Ising model on the two-sublattice honeycomb lattice, with J₁, W and h

The infinite two-sublattice honeycomb lattice consists of the integer points (x, y) with x − y ≡ 1 (type A) or 2 (type B) mod 3, with metric R² = x² + xy + y². Each site has a spin σ = ±1, and H = Σ J σᵢσⱼ + Σ W σᵢσⱼσₖ − Σ h σᵢ, counting each pair once, with couplings labelled by symmetry class. W acts on every image of the triangle (1,0), (2,0), (0,1) (3/2 per site).

class | R² | example | pairs per site
1 | 1 | (1,0) to (0,1), A–B | 3/2

Bound the ground-state energy per site, E₀, for (J₁, W, h) = (4, 1, 16), (−5, 1, 1) and (−8, 1, 2).

With spatial averages M = ⟨σ⟩, C = ⟨σᵢσⱼ⟩ and T = ⟨σᵢσⱼσₖ⟩, the energy per site is E = (3/2)J₁C₁ + (3/2)WT − (1/2)hM_A − (1/2)hM_B. An inequality that holds in every state of a small cluster can be averaged over all the cluster's symmetry images. That makes it a linear constraint on these moments in any configuration, periodic or not. Below, a, b, c, … are the values on a cluster's sites, in order, and brackets give the classes of their pairs. Each step adds a constraint that the last optimum violates, and minimizes E again. The steps were picked from a wider search, with the final certificate known.

For (4, 1, 16), E = −8M_A − 8M_B + 6C₁ + (3/2)T. Term by term, E ≥ −47/2 at the moments (M_A, M_B, C₁, T) = (1, 1, −1, −1).
On the pair a (1,0), b (0,1) [types AB; in class 1], L₁ = ⟨(1−a)(1−b)⟩ = 1 − M_A − M_B + C₁ ≥ 0. It was −2 at the last optimum; now linear programming gives E ≥ −23/2 at (1, 1, 1, −1).
On the triangle a (1,0), b (2,0), c (0,1) [types ABB], add these lines, whose means follow the arrows:
  −(b + c) → −2M_B
  −(ab + ac) → −2C₁
  2abc → 2T
Over 2³ states the least sum is −2, so L₂ = 1 − M_B − C₁ + T ≥ 0. It was −2; now E ≥ −19/2 at (1, 0, 0, −1).
On the centred triangle a (1,−1), b (1,0), c (2,0), d (0,1) [types BABB], add:
  −b → −M_A
  abc + abd + bcd → 3T
Over 2⁴ states the least sum is −2, so L₃ = 2 − M_A + 3T ≥ 0. It was −2; now E ≥ −55/6 at (1, 1/3, 1/3, −1/3).
The certificate is E + 55/6 = 7L₁ + L₂ + (1/6)L₃ + (5/6)(1 − M_A), in which no term is negative. From above, a search of periodic cells suggests σ = −1 only at (0,1), with periods (3,0), (0,3) (6-site √3×√3 cell). Per cell 3 of 9 pairs are antiparallel, which matches the optimum, so E₀ = −55/6.
Relative to the ordering energy (a uniformly random configuration’s energy minus this one’s), 55/6, the gap went 156%, 25%, 3.6%, 0, and dropping one constraint reopens it to 145% (L₁), 15% (L₂) or 3.6% (L₃). For general couplings the multipliers are (3J₁ + h)/4 on L₁, (h − 3J₁)/4 on L₂, (3J₁ + 6W − h)/12 on L₃ and (2h − 6J₁ − 3W)/6 on (1 − M_A). Varying h alone, the proof holds for 27/2 ≤ h ≤ 18. Below 27/2 the structure is beaten by σ = −1 on type A and σ = +1 on type B, with moments (−1, 1, −1, −1). Above 18 it is beaten by σ = +1 everywhere, with moments (1, 1, 1, 1).

For (−5, 1, 1), E = −(1/2)M_A − (1/2)M_B − (15/2)C₁ + (3/2)T. With L₁ to L₃, E ≥ −25/3 at (1, −1/3, 1, −1/3).
On the sites of L₁, L₄ = ⟨(1−a)(1+b)⟩ = 1 − M_A + M_B − C₁ ≥ 0. It was −4/3; now E ≥ −8 at (−1, −1, 1, −1).
The certificate is E + 8 = L₂ + (1/2)L₄ + 6(1 − C₁) + (1/2)(1 + T). Take σ = −1 everywhere. Per cell 0 of 3 pairs are antiparallel, which matches the optimum, so E₀ = −8.
Relative to the ordering energy, 8, the gap went 4.2%, 0, and dropping one constraint reopens it to 13% (L₂) or 4.2% (L₄). As M_B = −1 − L₂ + (1 − C₁) + (1 + T), and M_B ≥ −1 always, any configuration within ε of E₀ has −1 ≤ M_B ≤ −1 + 2ε.

For (−8, 1, 2), E = −M_A − M_B − 12C₁ + (3/2)T. With L₁ to L₄, E ≥ −25/2 at (1, 1, 1, 1).
The certificate is E + 25/2 = (3/2)L₂ + (1/2)L₄ + (1/2)(1 − M_A) + 10(1 − C₁). Take σ = +1 everywhere. Per cell 0 of 3 pairs are antiparallel, which matches the optimum, so E₀ = −25/2.
Relative to the ordering energy, 25/2, dropping one constraint reopens the gap to 16% (L₂) or 5.3% (L₄). For general couplings the multipliers are 3W/2 on L₂, (3W − h)/2 on L₄, (2h − 3W)/2 on (1 − M_A) and (h − 3J₁ − 6W)/2 on (1 − C₁). Varying h alone, the proof holds for 3/2 ≤ h ≤ 3. Below 3/2 the structure is beaten by σ = −1 everywhere, with moments (−1, −1, 1, −1).

The searches whose results were kept took 0.5 s.